3-state Potts model on the zincblende lattice, with J₁, J₂, J₂′ and J₃

The infinite zincblende lattice has sites (0,0,0) of type A and (1,1,1) of type B, repeated with periods (2,2,0), (2,0,2) and (0,2,2), with metric R² = x² + y² + z². Each site has one of 3 colours s, and H = Σ J δ(sᵢ, sⱼ), counting each pair once, with couplings labelled by symmetry class.

class | R² | example | pairs per site
1 | 3 | (0,0,0) to (1,1,1), A–B | 2
2 | 8 | (0,0,0) to (2,2,0), A–A | 3
2′ | 8 | (−1,−1,1) to (1,1,1), B–B | 3
3 | 11 | (0,0,0) to (−3,1,1), A–B | 6

Bound the ground-state energy per site, E₀, for (J₁, J₂, J₂′, J₃) = (−20, 2, −12, 5), (10, 7, 6, −1) and (8, 2, −1, −1).

With spatial averages P = ⟨δ(sᵢ, sⱼ)⟩, the energy per site is E = 2J₁P₁ + 3J₂P₂ + 3J₂′P₂′ + 6J₃P₃. An inequality that holds in every state of a small cluster can be averaged over all the cluster's symmetry images. That makes it a linear constraint on these moments in any configuration, periodic or not. Below, a, b, c, … are the values on a cluster's sites, in order, and brackets give the classes of their pairs. Each step adds a constraint that the last optimum violates, and minimizes E again. The steps were picked from a wider search, with the final certificate known.

For (−20, 2, −12, 5), E = −40P₁ + 6P₂ − 36P₂′ + 30P₃. Term by term, E ≥ −76 at the moments (P₁, P₂, P₂′, P₃) = (1, 0, 1, 0).
On the right triangle a (0,0,0), b (3,−1,1), c (1,1,1) [ac in class 1; bc in 2′; ab in 3], weights 1, 1, −1 give ⟨Σ N²⟩ = 3 − 2P₁ − 2P₂′ + 2P₃ ≥ 1, or L₁ = 1 − P₁ − P₂′ + P₃ ≥ 0. Here N is the total weight of the sites of one colour, and 3 integers with a given sum have the least Σ N² when as equal as possible. It was −1 at the last optimum; now linear programming gives E ≥ −46 at (1, 0, 1, 1).
On the triangle a (0,0,0), b (2,2,0), c (1,1,1) [ac, bc in 1; ab in 2], weights 1, 1, −1 give ⟨Σ N²⟩ = 3 − 4P₁ + 2P₂ ≥ 1, or L₂ = 1 − 2P₁ + P₂ ≥ 0. It was −1; now E ≥ −41 at (1/2, 0, 1, 1/2).
On the tetrahedron a (0,0,0), b (2,2,0), c (1,1,1), d (2,0,2) [ac, bc, cd in 1; ab, ad, bd in 2], weights 1, 1, −1, 1 give ⟨Σ N²⟩ = 4 − 6P₁ + 6P₂ ≥ 1+1, or L₃ = 1 − 3P₁ + 3P₂ ≥ 0. It was −1/2; now E ≥ −122/3 at (2/3, 1/3, 1, 2/3).
On the centred tetrahedron a (0,0,0), b (2,2,0), c (1,1,1), d (2,0,2), e (0,2,2) [ac, bc, cd, ce in 1; ab, ad, ae, bd, be, de in 2], weights 1, 1, −2, 1, 1 give ⟨Σ N²⟩ = 8 − 16P₁ + 12P₂ ≥ 1+1, or L₄ = 3 − 8P₁ + 6P₂ ≥ 0. It was −1/3; now E ≥ −81/2 at (3/4, 1/2, 1, 3/4).
The certificate is E + 81/2 = 30L₁ + 3L₂ + (1/2)L₄ + 6(1 − P₂′), in which no term is negative. From above, a search of periodic cells suggests colour 1 at (0,0,0); otherwise colour 2, with periods (4,0,0), (0,4,0), (0,0,4) (8-site cell). Per cell 12 of 16, 12 of 24, 24 of 24 and 36 of 48 pairs are alike, which matches the optimum, so E₀ = −81/2.
Relative to the ordering energy (a uniformly random configuration’s energy minus this one’s), −40/3 + 81/2 = 163/6, the gap went 131%, 20%, 1.8%, 0.61%, 0, and dropping one constraint reopens it to 109% (L₁), 1.8% (L₂) or 0.61% (L₄). For general couplings the multipliers are 6J₃ on L₁, −3J₁ − 6J₂ − 9J₃ on L₂, (J₁ + 3J₂ + 3J₃)/2 on L₄ and −3J₂′ − 6J₃ on (1 − P₂′). Varying J₂ alone, the proof holds for 5/3 ≤ J₂ ≤ 5/2. Below 5/3 the structure is beaten by colour 1 everywhere, with moments (1, 1, 1, 1).

For (10, 7, 6, −1), E = 20P₁ + 21P₂ + 18P₂′ − 6P₃. With L₁ to L₄, E ≥ −6 at (0, 0, 0, 1).
On (0,0,0), (2,2,0), (3,−1,1) [ab in 2; ac, bc in 3], weights 1, 1, −1 give ⟨Σ N²⟩ = 3 + 2P₂ − 4P₃ ≥ 1, or L₅ = 1 + P₂ − 2P₃ ≥ 0. It was −1; now E ≥ −3 at (0, 0, 0, 1/2).
On the regular tetrahedron a (0,0,0), b (−2,2,0), c (−2,0,2), d (0,2,2) [all pairs in class 2], unit weights give ⟨Σ N²⟩ = 4 + 12P₂ ≥ 4+1+1, or L₆ = −1 + 6P₂ ≥ 0. It was −1; now E ≥ 0 at (0, 1/6, 0, 7/12).
On the tetrahedron a (3,1,−1), b (2,−2,0), c (0,0,0), d (2,0,2) [bc, bd, cd in 2; ab, ac, ad in 3], weights −1, 1, 1, 1 give ⟨Σ N²⟩ = 4 + 6P₂ − 6P₃ ≥ 1+1, or L₇ = 1 + 3P₂ − 3P₃ ≥ 0. It was −1/4; now E ≥ 1/2 at (0, 1/6, 0, 1/2).
On the centred tetrahedron a (1,−1,−1), b (−1,1,−1), c (0,0,0), d (−1,−1,1), e (1,1,1) [ac, bc, cd, ce in 1; ab, ad, ae, bd, be, de in 2′], unit weights give ⟨Σ N²⟩ = 5 + 8P₁ + 12P₂′ ≥ 4+4+1, or L₈ = −1 + 2P₁ + 3P₂′ ≥ 0. It was −1; now E ≥ 13/2 at (0, 1/6, 1/3, 1/2).
On the sites of L₄, unit weights give ⟨Σ N²⟩ = 5 + 8P₁ + 12P₂ ≥ 4+4+1, or L₉ = −1 + 2P₁ + 3P₂ ≥ 0. It was −1/2; now E ≥ 17/2 at (1/4, 1/6, 1/6, 1/2).
The certificate is E − 17/2 = (1/2)L₆ + 2L₇ + 6L₈ + 4L₉. Take colour 1 at (1,3,−5), (1,3,−1), (−4,0,0), (0,0,0), (1,3,3), (0,0,4), (1,3,7), (0,0,8); colour 2 at (−2,0,−2), (−1,1,−1), (−6,2,0), (0,4,0), (−3,1,1), (1,1,1), (3,3,1), (0,2,2), (2,2,4), (3,3,5), (0,2,6), (3,1,7); otherwise colour 3, with periods (2,4,−2), (−2,4,2), (8,0,8) (32-site cell). Per cell 16 of 64, 16 of 96, 16 of 96 and 84 of 192 pairs are alike, and the moments are (1/4, 1/6, 1/6, 7/16), so 17/2 ≤ E₀ ≤ 71/8. The gap, 2·(3/16) = 3/8, comes from L₇ = 3/16. The search did not close it.
Relative to the ordering energy, 53/3 − 71/8 = 211/24, the gap went 169%, 135%, 101%, 95%, 27%, 4.3%, and dropping one constraint widens it to 7.7% (L₆), 10% (L₇), 67% (L₈) or 27% (L₉). The simpler choice of colour 1 where 2x + z ≡ 0, 1 mod 6; colour 2 for 4, 5; otherwise colour 3 (6-site cell) has moments (1/4, 1/6, 1/6, 5/12), so the certificate's nonzero term is L₇ = 1/4, and it lies 2·(1/4) = 1/2 above the lower bound.

For (8, 2, −1, −1), E = 16P₁ + 6P₂ − 3P₂′ − 6P₃. With L₁ to L₉, E ≥ −5 at (0, 1/3, 1, 2/3).
On the sites of L₁, weights 1, −1, 1 give ⟨Σ N²⟩ = 3 + 2P₁ − 2P₂′ − 2P₃ ≥ 1, or L₁₀ = 1 + P₁ − P₂′ − P₃ ≥ 0. It was −2/3; now E ≥ −3 at (0, 1/3, 1/3, 2/3).
On the tetrahedron a (0,0,0), b (2,2,0), c (3,−1,1), d (1,1,1) [ad, bd in 1; ab in 2; cd in 2′; ac, bc in 3], weights 1, 1, −1, 1 give ⟨Σ N²⟩ = 4 + 4P₁ + 2P₂ − 2P₂′ − 4P₃ ≥ 1+1, or L₁₁ = 1 + 2P₁ + P₂ − P₂′ − 2P₃ ≥ 0. It was −1/3; now E ≥ −2 at (0, 1/3, 2/3, 1/3).
On a (1,−1,−1), b (3,1,−1), c (2,−2,0), d (0,0,0), e (3,−1,1), f (1,1,1), g (2,0,2), with [ab] for δ(a, b), add these lines, whose means follow the arrows:
  9([ac] + [ad] + [ce] + [df] + [eg] + [fg]) → 54P₁
  7([cd] + [cg] + [dg]) → 21P₂
  [ae] + [af] + [ef] − 8([ab] + [be] + [bf]) → −21P₂′
  2([ag] + [cf] + [de]) − 12([bc] + [bd] + [bg]) → −30P₃
Over 3⁷ states the least sum is −14, so L₁₂ = 14 + 54P₁ + 21P₂ − 21P₂′ − 30P₃ ≥ 0. It was −3; now E ≥ −9/5 at (0, 1/3, 1/3, 7/15).
The certificate is E + 9/5 = (2/5)L₈ + (3/5)L₉ + (1/5)L₁₂ + (16/5)P₁. Take colour 1 at (1,3,−1), (0,0,0), (4,4,0), (1,−3,1), (3,−1,1), (−3,1,1), (0,2,2), (2,4,2), (3,1,3), (0,0,4); colour 2 at (0,2,−2), (2,−2,0), (−4,0,0), (−2,2,0), (0,4,0), (−1,−1,1), (1,1,1), (5,1,1), (3,3,1), (1,−1,3); otherwise colour 3, with periods (6,0,−2), (2,0,6), (4,6,2) (30-site cell). Per cell 0 of 60, 30 of 90, 30 of 90 and 84 of 180 pairs are alike, which matches the optimum, so E₀ = −9/5.
Relative to the ordering energy, 13/3 + 9/5 = 92/15, the gap went 52%, 20%, 3.3%, 0, and dropping one constraint reopens it to 3.3% (L₈), 4.9% (L₉) or 3.3% (L₁₂). As P₂′ = 1/3 + (1/3)L₈ − (2/3)P₁, any configuration within ε of E₀ has 1/3 − (5/24)ε ≤ P₂′ ≤ 1/3 + (5/6)ε.

The searches whose results were kept took 3 s.